The equation of state of the t–J–V model on a chain with four-rings, pentagons and four sites per cell

Spin-½ electrons move on an infinite one-dimensional lattice with sites A, B, C and D in each cell, and the operators c are projected so that no site is doubly occupied. Each cell's bonds, with the far end's cell offset in brackets, are of three types:
  α: A–B, A–D, A–B(1), A–D(1)
  β: B–C, C–D
  γ: C–C(1)
Coordination numbers are 4 for A and C, and 3 for B and D.

  H = Σ_bonds [−t T_ij + V n_i n_j + J(S_i·S_j − (1/4) n_i n_j)],

with T_ij = Σ_σ (c†_iσ c_jσ + h.c.), n_i = n_i↑ + n_i↓ and S_i the spin at i. Here t = −1, V = 0.5 and J = 0.4. Let e(n) be the ground-state energy per site at n electrons per site. What do bounds on it prove about the chemical potential, the charge gap at n = 1/4 and phase separation?

Bounds are rounded outwards (lower ones down, upper ones up), the lines' intercepts down and trial values Φ up. Percentages come from the printed numbers.

Lower bounds come from Anderson's argument. In a symmetry-averaged state equivalent terms have equal means, so one cell of H − μ Σ n_i has the same mean as any cluster operator h with the same total coefficient for each type of term. That mean is at least the lowest level of h over all particle numbers. The equivalent sites are B ~ D. The coefficients are optimized on the sites A0 C0 A1 B1 C1, and then on A0 C0 A1 B1 C1 D1 A2 B2 C2 D2, there with T_ij and S_i·S_j allowed on further pairs, in 8 s a point. Sites are named by position, so B1 is site B of cell 1. Upper bounds are from matrix-product states of bond dimension up to 56. The gap between the two is given relative to the energy that the upper bound gains over uncorrelated sites, filled at random.

At n = 1/4, with sites numbered from 1 as listed, the coefficients on five sites, at μ = −2.19, round to
  h = 4(T_14 + T_34)/2 + 2 T_45 + T_25 + 1.6(S_1·S_4 + S_3·S_4)/2 + 0.8 S_4·S_5 + 0.4 S_2·S_5 + 1.6(n_1 n_4 + n_3 n_4)/2 + 0.8 n_4 n_5 + 0.4 n_2 n_5 + 2.19(n_1 + n_3)/2 + 4.38 n_4 + 0.37 n_2 + 1.82 n_5.
With 0, 1, 2, … electrons the lowest levels are about 0.00, −1.087, −1.083, 0.06, 2.52, 10.34. The proved minimum gives e ≥ [−1.0872 − 2.19]/4 ≥ −0.820.

The table's other lower bounds, including all those on 10 sites, come from separate certificates that are not shown. Unless stated otherwise, what follows uses the better lower bound in each row. Each certificate holds at every density, as a line of slope μ below e(n).
n | lower bound, 5 sites | lower bound, 10 sites | upper bound | uncorrelated sites | gap | the better bound's line
1/8 | −0.444 | −0.370 | −0.352 | 0.011 | 5.0% | −0.044 − 2.611n
1/4 | −0.820 | −0.666 | −0.640 | 0.044 | 3.8% | −0.187 − 1.916n
3/8 | −1.058 | −0.822 | −0.781 | 0.098 | 4.7% | −0.561 − 0.697n
1/2 | −1.076 | −0.846 | −0.819 | 0.175 | 2.7% | −1.04 + 0.388n
7/12 | −1.019 | −0.721 | −0.673 | 0.238 | 5.3% | −1.806 + 1.86n
5/8 | −0.958 | −0.640 | −0.592 | 0.273 | 5.5% | −1.921 + 2.049n
3/4 | −0.603 | −0.351 | −0.306 | 0.394 | 6.4% | −2.237 + 2.514n
5/6 | −0.299 | −0.129 | −0.093 | 0.486 | 6.2% | −2.574 + 2.933n
7/8 | −0.126 | −0.003 | 0.027 | 0.536 | 5.9% | −2.719 + 3.103n
Exactly, e(0) = 0.

Since e is convex, its slopes on either side of n lie between those of any chords to a lower and a higher density. The best chords give:
  n = 1/8: μ ≥ (−0.370 − 0)/0.125 ≥ −2.96 and μ ≤ (−0.640 + 0.370)/0.125 ≤ −2.16
  n = 1/4: μ ≥ (−0.666 + 0.352)/0.125 ≥ −2.52 and μ ≤ (−0.781 + 0.666)/0.125 ≤ −0.92
  n = 3/8: μ ≥ (−0.822 + 0.640)/0.125 ≥ −1.46 and μ ≤ (−0.819 + 0.822)/0.125 ≤ 0.03
  n = 1/2: μ ≥ (−0.846 + 0.781)/0.125 ≥ −0.52 and μ ≤ (−0.592 + 0.846)/0.125 ≤ 2.04
  n = 7/12: μ ≥ (−0.721 + 0.819)/(1/12) ≥ 1.17 and μ ≤ (−0.306 + 0.721)/(1/6) ≤ 2.49
  n = 5/8: μ ≥ (−0.640 + 0.819)/0.125 ≥ 1.43 and μ ≤ (−0.093 + 0.640)/(5/24) ≤ 2.63
  n = 3/4: μ ≥ (−0.351 + 0.673)/(1/6) ≥ 1.93 and μ ≤ (0.027 + 0.351)/0.125 ≤ 3.03
  n = 5/6: μ ≥ (−0.129 + 0.592)/(5/24) ≥ 2.22 and μ ≤ (0.027 + 0.129)/(1/24) ≤ 3.75
  n = 7/8: μ ≥ (−0.003 + 0.306)/0.125 ≥ 2.42
The charge gap at n = 1/4, the jump of the slope, is at most −0.92 + 2.52 = 1.6. Chords cannot show that it is positive.

If two densities coexist, e is linear between them. That rules out these pairs, and any that enclose them:
  0 and 1/4: mixed with weights 1/2 and 1/2, they have energy at least −0.333, but e(1/8) ≤ −0.352;
  1/8 and 3/8: mixed with weights 1/2 and 1/2, they have energy at least −0.596, but e(1/4) ≤ −0.640;
  1/4 and 1/2: mixed with weights 1/2 and 1/2, they have energy at least −0.756, but e(3/8) ≤ −0.781;
  3/8 and 7/12: mixed with weights 2/5 and 3/5, they have energy at least −0.762, but e(1/2) ≤ −0.819;
  1/2 and 5/6: mixed with weights 5/8 and 3/8, they have energy at least −0.578, but e(5/8) ≤ −0.592.

At a given μ the density minimizes e − μn. A line a + sn and a trial value Φ of e − μn then require a + (s − μ)n ≤ Φ.
  At μ = −1.5 the state with n = 1/4 reaches −0.265, so n ≥ (−0.265 + 0.044)/(−2.611 + 1.5) ≥ 0.19 and n ≤ (−0.265 + 0.561)/(−0.697 + 1.5) ≤ 0.37.
  At μ = −0.5 the state with n = 3/8 reaches −0.593, so n ≥ (−0.593 + 0.187)/(−1.916 + 0.5) ≥ 0.28 and n ≤ (−0.593 + 1.040)/(0.388 + 0.5) ≤ 0.51.
  At μ = 1 the state with n = 1/2 reaches −1.319, so n ≥ (−1.319 + 1.040)/(0.388 − 1) ≥ 0.45 and n ≤ (−1.319 + 1.806)/(1.86 − 1) ≤ 0.57.
  At μ = 2 the state with n = 5/8 reaches −1.842, so n ≥ (−1.842 + 1.040)/(0.388 − 2) ≥ 0.49 and n ≤ (−1.842 + 2.237)/(2.514 − 2) ≤ 0.77.